How many s, p and d electrons does Nb²³⁺ have?

Nb²³⁺ (argon-like niobium) has 18 electrons and a fixed nucleus, with H = Σᵢ(−½∇ᵢ² − 41/rᵢ) + W (continuum, nonrelativistic, atomic units), where W sums 1/rᵢⱼ over 153 pairs. Let n count the electrons with orbital angular momentum l. Bound ⟨n⟩ in an exact ground state, of energy E.

Bounds are rounded outwards (lower ones down, upper ones up). The gap and percentages come from the printed numbers.

The Hartree–Fock determinant [Ne] 3s² 3p⁶ ¹S gives E ≤ −3428.3. So for any number t, a lower bound L on H + tn gives, in the ground state, t⟨n⟩ ≥ L − E ≥ L + 3428.3. Smearing the 18 electrons to Gaussians of width s lowers their repulsion, and their difference from a screening charge (charges q shaped like exp(−r²/a²)) has a positive Coulomb energy. Dropping that square gives Onsager's inequality W ≥ Σᵢu(rᵢ) − D, with u(r) = maxₛ[Σq erf(r/√(a² + s²))/r − 1/(√(2π)s)] and D = ΣΣqq′/√(π(a² + a′²)). That leaves independent electrons, whose lowest levels we add up. At t = 0, (q, a) = (1.8, 0.038), (6.6, 0.11), (9.5, 0.35) gives D ≤ 657.71 (the unrounded sum of self-energies near 34.0, 158, 103 and cross terms near 115, 54.8, 193). At a few radii, with one term for each Gaussian and the smeared electron's self-energy last, adding the terms as rounded:

r | best s | u(r) | screened charge 41 − ru
0.02 | 0.026 | 41 + 65 + 31 − 15 = 122 | 38.6
0.05 | 0.034 | 30.0 + 60.8 + 30.3 − 11.7 = 109.4 | 35.5
0.1 | 0.051 | 17.5 + 49.9 + 29.5 − 7.8 = 89.1 | 32.1
0.2 | 0.089 | 9.0 + 31.5 + 26.9 − 4.5 = 62.9 | 28.4
0.5 | 0.21 | 3.60 + 13.16 + 17.42 − 1.90 = 32.28 | 24.9
1 | 0.47 | 1.80 + 6.58 + 9.35 − 0.85 = 16.88 | 24.1

Lower bounds on the filled levels of −½∇² − 41/r + u are 1s² −725.69, 2s² −133.94, 2p⁶ −127.36, 3s² −47.13, 3p⁶ −44.68, so E ≥ −2845.76 − 657.71 ≥ −3503.5. That gap, 75.2 or 2.2% of the upper bound's size, gets divided by t, so t can't be small, while a large t distorts the atom.

The term tn shifts every level of one l by t, so t > 0 bounds the count from below and t < 0 from above. Each time the screening is refitted and the levels are refilled. An l that the determinant leaves empty is only lowered. The table has the best t of a round series, and, if that gives information, a smaller and a larger one.

l | t | L | count
s | 50 | −3290.2 | ≥ 2.7
s | 100 | −3102.2 | ≥ 3.2
s | 200 | −2902.2 | ≥ 2.6
s | −15 | −3593.5 | ≤ 11.1
s | −30 | −3700.5 | ≤ 9.1
s | −70 | −4155.7 | ≤ 10.4
p | 30 | −3298.0 | ≥ 4.3
p | 70 | −3058.0 | ≥ 5.2
p | 150 | −2888.0 | ≥ 3.6
p | −50 | −4153.7 | ≤ 14.6
p | −100 | −4853.7 | ≤ 14.3
p | −200 | −6422.9 | ≤ 15.0
d | −30 | −3704.0 | ≤ 9.2
d | −70 | −4024.0 | ≤ 8.6
d | −150 | −4967.7 | ≤ 10.3

With the s levels raised by 100, (q, a) = (1.9, 0.04), (5.2, 0.11), (10.7, 0.33) gives D ≤ 617.23 and, per electron, the lower bounds 1s² −632.01, 2p⁶ −130.60, 3p⁶ −45.35, 3d⁴ −41.30, so H + tn ≥ −2484.92 − 617.23 ≥ −3102.2. Compared with t = 0, the filling has 4 more in 3d, with 2 fewer in 2s and 2 fewer in 3s. Hence the s count is ≥ (−3102.2 + 3428.3)/100 ≥ 3.2.

With the p levels raised by 70, (q, a) = (1.9, 0.039), (7.1, 0.12), (9, 0.33) gives D ≤ 686.49 and, per electron, the lower bounds 1s² −724.22, 2s² −131.78, 2p⁶ −55.20, 3s² −46.18, 3d⁶ −39.31, so H + tn ≥ −2371.42 − 686.49 ≥ −3058.0. Compared with t = 0, the filling has 6 more in 3d, with 6 fewer in 3p. Hence the p count is ≥ (−3058.0 + 3428.3)/70 ≥ 5.2.

With the d levels lowered by 70, (q, a) = (2, 0.039), (7.5, 0.13), (8.4, 0.32) gives D ≤ 690.83 and, per electron, the lower bounds 1s² −724.44, 2s² −131.34, 2p⁶ −124.88, 3d⁸ −109.04, so H + tn ≥ −3333.16 − 690.83 ≥ −4024.0. Compared with t = 0, the filling has 8 more in 3d, with 2 fewer in 3s and 6 fewer in 3p. Hence the d count is ≤ (−4024.0 + 3428.3)/(−70) ≤ 8.6.

Taking the best rows, and that each count lies between 0 and 18:

l | determinant | certified
s | 2 + 2 + 2 | 3.2 to 9.1
p | 6 + 6 | 5.2 to 14.3
d | 0 | 0.0 to 8.6

The lower bounds account for 8.4 of the 18 electrons, or 47%. The table shows a positive mean count for s and p, and leaves that open for d.